An electron in a nanocrystal of cubic symmetry with 38 facets

In nm, the crystal is cut out by x ≤ 3, x + y + z ≤ 6 and 2x + y ≤ 7, with their images under every permutation and sign change of x, y and z. Bound the lowest eigenvalue λ of the continuum −∇² with hard walls, and the confinement energy 38.1λ/m meV for an effective mass of m = 0.25 electron masses.

Bounds are rounded outwards (lower ones down, upper ones up). Gaps, percentages and energies in meV come from the printed bounds.

facet | copies | corners | area | distance from (0, 0, 0) | copies×area/distance
x = 3 | 6 | (3, −1, −1), (3, 1, −1), (3, 1, 1), (3, −1, 1) | 4 | 3 | 8
x + y + z = 6 | 8 | (8/3, 5/3, 5/3), (7/3, 7/3, 4/3), (5/3, 8/3, 5/3), (4/3, 7/3, 7/3), (5/3, 5/3, 8/3), (7/3, 4/3, 7/3) | √3 | 2√3 | 4
2x + y = 7 | 24 | (3, 1, −1), (8/3, 5/3, −5/3), (7/3, 7/3, −4/3), (7/3, 7/3, 4/3), (8/3, 5/3, 5/3), (3, 1, 1) | 17√5/9 | 7√5/5 | 680/21

The volume is 24 + 16 + 952/9 = 1312/9, and a ball of that volume has a lower level (Faber–Krahn), so λ ≥ 0.9259. A trial state that is constant on scaled copies of the surface gives λ ≤ π²Σ(area/distance)/(3×volume) ≈ π²×44.381/(3×145.78), at most 1.002.

The section at height z or −z has the area S = 92/3 for 0 ≤ z ≤ 1, 98/3 − 2z² for 1 ≤ z ≤ 4/3, 22 + 16z − 8z² for 4/3 ≤ z ≤ 5/3, 47 − 14z + z² for 5/3 ≤ z ≤ 7/3, 68 − 16z − 2z² for 7/3 ≤ z ≤ 8/3 and 196 − 112z + 16z² for 8/3 ≤ z ≤ 3. By Faber–Krahn in the plane it costs at least V = (2.4048255…)²π/S, so the lowest level of −f″ + Vf is a lower bound. With each slab's least V, integrate −f″ + Vf = 0.893f downwards from f(3) = 0:

down to z | largest S | V ≥ | −f′/f
2.8 | 7.840 | 2.31 | 5.09
2.6 | 12.88 | 1.41 | 2.58
2.4 | 18.08 | 1.00 | 1.72
2.2 | 21.04 | 0.863 | 1.27
2 | 23.00 | 0.789 | 0.998
1.8 | 25.04 | 0.725 | 0.804
1.6 | 27.12 | 0.669 | 0.654
1.4 | 28.72 | 0.632 | 0.531
1.2 | 29.79 | 0.609 | 0.429
1 | 30.67 | 0.592 | 0.339
0.8 | 30.67 | 0.592 | 0.261
0.6 | 30.67 | 0.592 | 0.190
0.4 | 30.67 | 0.592 | 0.125
0.2 | 30.67 | 0.592 | 0.063
0 | 30.67 | 0.592 | 0.0027

With no node and f still growing at the middle, λ ≥ 0.893. Among states even under x → −x, y → −y and z → −z, Liu's Crouzeix–Raviart bound (11250 faces) puts the first two levels above 0.902 and 2.83. Given the second, Lehmann–Goerisch turns each Ritz upper bound into a lower one, here with polynomials on 192 tetrahedra:

degree | functions | lower | upper | gap/upper | time
2 | 250 | 0.9419 | 0.9516 | 1.0% | 50 ms
3 | 846 | 0.9449 | 0.9460 | 0.12% | 0.1 s
4 | 2012 | 0.94524 | 0.94554 | 0.032% | 0.3 s
6 | 6822 | 0.945348 | 0.945398 | 0.0053% | 1.8 s

With 0.945348 ≤ λ ≤ 0.945398, the energy is 144.071 to 144.079 meV, of which Faber–Krahn proves 98% and the slices 94%. The lowest level that is odd under x → −x lies in [1.92703, 1.92788], by the same method, so it is 149.60 to 149.74 meV higher.